Do 5gφ and 6hδ cross in NB¹¹⁺?

An electron in ℝ³ has H = −½Δ − 7/r_A − 5/r_B in atomic units, with A and B fixed R apart. In ξ = (r_A+r_B)/R and η = (r_B−r_A)/R, the level 5gφ has axial angular momentum m = 3, no node in ξ and one node in η, and 6hδ has m = 2, no node in ξ and 3 nodes in η (the names are those of the united atom). Are their energies E(R) ever equal?

Bounds are rounded outwards (lower ones down, upper ones up). The column "apart by at least" and the percentage come from the printed bounds.

5gφ starts from charge 12's 5g as −72/25 + 0.04073R². 4fφ and 5gφ never cross, so at large R they end at −49/32 (n = 4 on A) and −49/50 (n = 5 on A), 5gφ with parabolic numbers n₁ = 0, n₂ = 1. There it is about −49/50 − 5/R − 75/(14R²).
6hδ starts from charge 12's 6h as −2 − 0.02176R². 3dδ, 4fδ, 5gδ and 6hδ never cross, so at large R they end at −49/18 (n = 3 on A), −49/32 (n = 4 on A), −25/18 (n = 3 on B) and −49/50 (n = 5 on A), 6hδ with parabolic numbers n₁ = 0, n₂ = 2. There it is about −49/50 − 5/R − 75/(7R²).
These series put 5gφ lower at small R and 6hδ lower at large R.

With E = −2p²/R², 2r_Ar_B(H−E) is the sum of X = −∂(ξ²−1)∂ + m²/(ξ²−1) + p²(ξ²−1) − 12Rξ on ξ > 1 and Y = −∂(1−η²)∂ + m²/(1−η²) + p²(1−η²) − 2Rη on |η| < 1. 5gφ pairs X's lowest eigenvalue α with Y's second β, and 6hδ the lowest with the fourth. As α + β grows with p and vanishes at the level, a level is above a trial energy exactly when its α + β > 0 there. On Laguerre and Legendre series, X and Y are diagonal plus a sum of squares. Dropping the squares beyond a cut gives exact floors under α and β, and zeroing the coefficients beyond it gives ceilings.
At R = 4 and p = 4.2, 5gφ has α ≤ −35 and β ≤ 33, so α + β ≤ −2; 6hδ has α ≥ −39.6 and β ≥ 40.2, so α + β ≥ 0.6. So 5gφ < −2(4.2/4)² < 6hδ.
At R = 6 and p = 6, 5gφ has α ≥ −46 and β ≥ 47, so α + β ≥ 1; 6hδ has α ≤ −53 and β ≤ 52, so α + β ≤ −1. So 6hδ < −2(6/6)² < 5gφ.
Hence they cross between 4 and 6. At 6, cuts at N Laguerre and L Legendre terms give:
N | L | 6hδ | 5gφ | apart by at least | time
2 | 5 | [−2.70, −1.95] | [−2.11, −1.94] | overlap | 10 ms
2 | 7 | [−2.20, −2.04] | [−1.98, −1.95] | 0.06 | 10 ms
3 | 9 | [−2.060, −2.055] | [−1.954, −1.953] | 0.101 | 10 ms

Bisecting [4, 6], with cuts that enclose each level to 1/30 of their difference before rounding:
R | 5gφ | 6hδ | lower | N, L (each the larger of the two levels')
5 | [−2.1252, −2.1250] | [−2.1321, −2.1320] | 6hδ | 4, 10
4.5 | [−2.220, −2.218] | [−2.157, −2.155] | 5gφ | 3, 9
4.8 | [−2.163, −2.161] | [−2.144, −2.142] | 5gφ | 4, 9
4.9 | [−2.1436, −2.1434] | [−2.1377, −2.1376] | 5gφ | 4, 10
4.95 | [−2.13424, −2.13423] | [−2.13489, −2.13488] | 6hδ | 4, 11
4.92 | [−2.1399, −2.1397] | [−2.1366, −2.1365] | 5gφ | 4, 10
4.94 | [−2.13608, −2.13607] | [−2.13545, −2.13543] | 5gφ | 4, 11
A crossing lies in [4.94, 4.95], a range of 0.20%. The product RE falls as R grows, by the virial theorem, so the energy there is between 4.95×(−2.1343)/4.94 ≥ −2.1387 and 4.94×(−2.136)/4.95 ≤ −2.1316, using long cuts for 5gφ's floor at 4.95 and its ceiling at 4.94.

There, uncertified, 5gφ has kinetic energy 1.23, ⟨ξ⟩ = 1.54 and ⟨η⟩ = −0.12 in its eigenfunctions of X and Y, and 6hδ has 1.86, 1.44 and −0.06, so the slopes differ by 0.63/4.94 ≈ 0.13.

Since RE falls, on a stretch [x, y] the difference 5gφ − 6hδ is at least (y × 5gφ's floor at y − x × 6hδ's ceiling at x)/y:
on [11.31, 12], (11.31×1.526 − 12×1.426)/12 ≥ 0.0122;
on [10.46, 11.31], (10.46×1.59 − 11.31×1.455)/11.31 ≥ 0.0155;
on [9.4, 10.46], (9.4×1.687 − 10.46×1.497)/10.46 ≥ 0.0190;
on [8.2, 9.4], (8.2×1.81 − 9.4×1.57)/9.4 ≥ 0.00893;
on [7.1, 8.2], (7.1×1.94 − 8.2×1.67)/8.2 ≥ 0.00975;
on [6.37, 7.1], (6.37×2.01 − 7.1×1.8)/7.1 ≥ 0.00333;
on [6, 6.37], (6×2.05 − 6.37×1.9)/6.37 ≥ 0.0309.
That excludes a crossing from 6 to 12.